The transverse-field Ising model on an 11-site fragment of the body-centred cubic lattice, at Γ = 1

With Pauli matrices on 11 sites, H = C − Γ Σ Xᵢ and C = Σ J ZᵢZⱼ over 14 bonds:
J = 1 on 1–2, 2–5, 2–6, 3–5, 3–6, 4–7, 5–8, 6–8, 7–9, 7–10, 8–9, 8–10, 9–11, 10–11
Bound the lowest energy E₀.

Bounds are rounded outwards (lower ones down, upper ones up), and the values g(b) are rounded down before they are summed. Errors come from the printed bounds.

C is least, −14, in 2 configurations, such as {1,4,5,6,9,10} down. So −14 − 11×1 = −25 ≤ E₀ ≤ −14. Give each site half of its bonds' energy, of size at most ½Σ|J|. Xᵢ anticommutes with that, so E₀ ≥ −2×√(1² + 0.5²) − 2×√(1² + 1²) − 6×√(1² + 1.5²) − √(1² + 2²) ≥ −18.118.

No off-diagonal element is positive, so E₀ ≥ min Hψ/ψ over configurations, for any ψ > 0 (Barta). Take ψ = r^(C/2) with r = 0.671. If flipping site i raises C by 2bᵢ, then Hψ/ψ = Σ g(bᵢ) with g(b) = −b/2 − 0.671ᵇ, which is at least −2.203 at b = 4, −1.803 at 3, −1.451 at 2, −1.171 at 1, −1 at 0, −0.991 at −1, −1.222 at −2, −1.811 at −3, −2.933 at −4. The worst configuration at each value of C:
C | configurations | down spins of the worst | Hψ/ψ
−14 | 2 | {1,4,5,6,9,10} | g(4) + 6g(3) + 2g(2) + 2g(1) ≥ −18.265
−12 | 4 | {1,5,6,9,10} | g(4) + 5g(3) + 2g(2) + 2g(1) + g(−1) ≥ −17.453
−10 | 14 | {2,3,7,8} | g(4) + 4g(3) + g(2) + 4g(1) + g(−2) ≥ −16.772
−8 | 56 | {1,2,4,5,6,9,10} | g(4) + 3g(3) + 2g(2) + 3g(1) + g(−1) + g(−3) ≥ −16.829
−6 | 106 | {1,4,5,6,8,9,10} | 2g(3) + 2g(2) + 6g(1) + g(−4) ≥ −16.467
−4 | 188 | {2,3,8} | g(4) + 3g(3) + g(2) + g(1) + 3g(−1) + g(−2) + g(−3) ≥ −16.24
−2 | 390 | {1,4,5,6} | 3g(3) + g(2) + 2g(1) + g(0) + g(−1) + g(−2) + 2g(−3) ≥ −16.037
0 | 528 | {1,5,6} | 3g(3) + g(2) + g(1) + g(0) + g(−1) + g(−2) + 3g(−3) ≥ −16.677
2 | 390 | {2,3,4} | g(3) + g(2) + 4g(1) + g(−1) + g(−2) + 2g(−3) + g(−4) ≥ −16.706
4 | 188 | {2,3} | g(3) + g(2) + 3g(1) + g(−1) + g(−2) + 3g(−3) + g(−4) ≥ −17.346
6 | 106 | {1,2,3} | g(2) + 3g(1) + 2g(−1) + g(−2) + 3g(−3) + g(−4) ≥ −16.534
8 | 56 | {2} | g(3) + g(1) + 3g(−1) + 2g(−2) + 3g(−3) + g(−4) ≥ −16.757
10 | 14 | {1,4} | 2g(1) + 2g(−1) + 2g(−2) + 4g(−3) + g(−4) ≥ −16.945
12 | 4 | {1} | g(1) + 2g(−1) + 2g(−2) + 5g(−3) + g(−4) ≥ −17.585
14 | 2 | {} | 2g(−1) + 2g(−2) + 6g(−3) + g(−4) ≥ −18.225
So Barta's bound is E₀ ≥ −18.265.

The eigenvector certifies −16.54289 ≤ E₀ ≤ −16.54288. It has mean X ≈ 0.45, and weight ≈ 0.49 on the 2 minima of C. Optimized Barta and Rayleigh bounds, with sizes counted after symmetry, and errors from that upper end relative to the 2.54288 that it gains below −14:
  log ψ ∝ C (1 parameter): −18.254 (67%) and −16.014 (21%)
  a weight per bond (4 parameters): −17.957 (56%) and −16.087 (18%)
  + ZᵢZⱼ at distance 2 (10 parameters, 0.2 s): −16.912 (15%) and −16.395 (5.8%)
  + all ZᵢZⱼ (21 parameters, 0.1 s): −16.788 (9.6%) and −16.475 (2.7%)
  + any function of each bᵢ (25 parameters, 0.2 s): −16.672 (5.1%) and −16.513 (1.2%)
Minimizing ⟨H⟩ subject only to ⟨O†O⟩ ≥ 0 needs no enumeration. It gives −16.868 (13%; 68 moments) with O spanned by 1 and single Paulis, −16.868 (13%; 113 moments) with bond ZZ too and −16.573 (1.2%; 507 moments, 0.4 s) with all bond strings.

The two simple lower bounds at other fields, each retuned:
Γ | anticommutation ≥ | r | Barta ≥ | E₀ ≤
0.25 | −14.32 | 0.44 | −14.46 | −14.16
3 | −36.14 | 0.8517 | −36.17 | −34.26
10 | −111.00 | 0.9514 | −111.00 | −110.35